Hydrogen in a hard sphere with a transverse electric field and a magnetic field

In atomic units and without spin, H = ½(p + A)² − 1/r + 0.1x, with A = 0.1(−y, x, 0), in the continuum ball r < 6, with ψ = 0 at its wall. Enclose E, the lowest level with odd parity in z. Levels are counted within that sector.

Bounds are rounded outwards (lower ones and floors down, upper ones up). Gaps come from the printed numbers.

Split off U = 0.1x + 0.005(x² + y²), which is at least −0.6 in the ball. The rest, including 0.1L_z, separates, and local energies bound its first levels:
level | orbital (m) | at least | with U = −0.6
1 | 2p (0) | −0.0556 | −0.6556
2 | 3d (−1) | 0.0803 | −0.5197
3 | 4f (−2) | 0.2215 | −0.3785
4 | 3d (1) | 0.2803 | −0.3197
5 | 5g (−3) | 0.3875 | −0.2125
6 | 4f (0) | 0.4215 | −0.1785
7 | 3p (0) | 0.4215 | −0.1785
8 | 6h (−4) | 0.5829 | −0.0171
9 | 5g (−1) | 0.5875 | −0.0125
10 | 4f (2) | 0.6215 | 0.0215
11 | 4d (−1) | 0.7020 | 0.1020
12 | 6h (−2) | 0.7829 | 0.1829

Try f = r(6 − r)Y(1, 0), where Y(ℓ, m) are normalized spherical harmonics with Condon–Shortley signs.
  xY(1, 0) = r[−(√10/10)Y(2, 1) + (√10/10)Y(2, −1)], and ⟨r⟩ = 15/4.
  (x² + y²)Y(1, 0) = r²[(2/5)Y(1, 0) − (2√21/35)Y(3, 0)], and ⟨r²⟩ = 15.
With ⟨½p²⟩ = 7/24 and ⟨1/r⟩ = 7/24, E ≤ 7/24 − 7/24 + 0.03 ≤ 0.0300, and the variance is 0.07888. Temple's bound E ≥ ⟨H⟩ − variance/(ρ − ⟨H⟩) needs a floor ρ under level 2 but above ⟨H⟩, and −0.5197 is too low.

To raise it, replace U by sU − 0.6(1 − s), so that every level rises with s. A floor ρ for one level then stays valid at larger s. There, each negative root of (H − ρ)v = μ(H − ρ)²v in a basis gives a floor ρ + 1/μ for one of the levels below (Lehmann). With 455 polynomials, and each s chosen beforehand from their Ritz values:
s | floor used | new floors, from level 1 | seconds, given the matrices
0.1 | 0.1829 for level 12 | −0.5946, −0.4566, −0.3134, −0.2566, −0.1460, −0.1175, −0.1137, 0.0504, 0.0519, 0.0865, 0.1655 | 0.07
0.2 | 0.1655 for level 11 | −0.5356, −0.3953, −0.2491, −0.1954, −0.0799, −0.0577, −0.0491, 0.1155, 0.1178, 0.1505 | 0.07
0.4 | 0.1155 for level 8 | −0.4233, −0.2779, −0.1234, −0.0782, 0.0511, 0.0582, 0.0792 | 0.07
0.6 | 0.0511 for level 5 | −0.3178, −0.1663, −0.0020, 0.0331 | 0.06
0.85 | −0.0020 for level 3 | −0.1941, −0.0331 | 0.06
With ρ = −0.0331 as the floor for level 2, the single function f still gives nothing. Four orthogonal functions, each normalized, do better:
function | row of H | row of H² | coefficient
r(6 − r)Y(1, 0) | 0.0300, 0.1861, −0.1225, 0.1225 | 0.07978, 0.20188, −0.06590, 0.04140 | 5
r(6 − r)(r − 15/4)Y(1, 0) | 0.1861, 0.5618, −0.0569, 0.0569 | 0.20188, 0.86197, −0.11050, 0.09911 | −1
r²(6 − r)Y(2, 1) | −0.1225, −0.0569, 0.4024, 0 | −0.06590, −0.11050, 0.34579, −0.02618 | 1
r²(6 − r)Y(2, −1) | 0.1225, 0.0569, 0, 0.2024 | 0.04140, 0.09911, −0.02618, 0.22485 | −1
That mixture has ⟨H⟩ ≈ −2.1668/28 ≈ −0.0774, ⟨H²⟩ ≈ 0.80689/28 ≈ 0.02882 and variance 0.0228, so −0.60 ≤ E ≤ −0.07.

Lehmann's lower bound is Temple's for the best mixture. Here it and Ritz's upper bound use polynomials in r, x, y and z that vanish at the wall, and Δ ≈ 0.168 is the distance to level 2.
degree | functions | Lehmann from −0.0331 | Ritz | gap/Δ | seconds, given the matrices
2 | 1 | no bound | 0.0301 | – | 0.003
3 | 4 | −0.58 | −0.08 | 3.0 | 0.003
4 | 10 | −0.171 | −0.116 | 0.33 | 0.003
5 | 20 | −0.1307 | −0.1226 | 0.048 | 0.003
6 | 35 | −0.1249 | −0.1234 | 0.0089 | 0.004
8 | 84 | −0.123584 | −0.123566 | 1.1e-4 | 0.007
10 | 165 | −0.123567340 | −0.123567283 | 3.4e-7 | 0.02
The first floor, −0.5197, is below E itself.

The best function has ⟨x⟩ ≈ −1.71 (f has 0) and ⟨x² + y²⟩ ≈ 6.62 (f has 6.00), and its largest weights are 0.6481 on Y(1, 0), 0.2467 on Y(2, −1), 0.0485 on Y(2, 1), 0.0438 on Y(3, −2) and 0.0061 on Y(3, 0) (uncertified).

Scaling the applied fields:
factor | steps in s | level 2's floor before | after | lower | upper
0.1 | 1 | 0.1103 | 0.1699 | −0.056238 | −0.056237
0.3 | 2 | −0.0297 | 0.1467 | −0.061695 | −0.061694
0.7 | 6 | −0.3097 | 0.0916 | −0.088970 | −0.088969
1 | 5 | −0.5197 | −0.0331 | −0.123568 | −0.123567
At factor 1.3 no bound was found.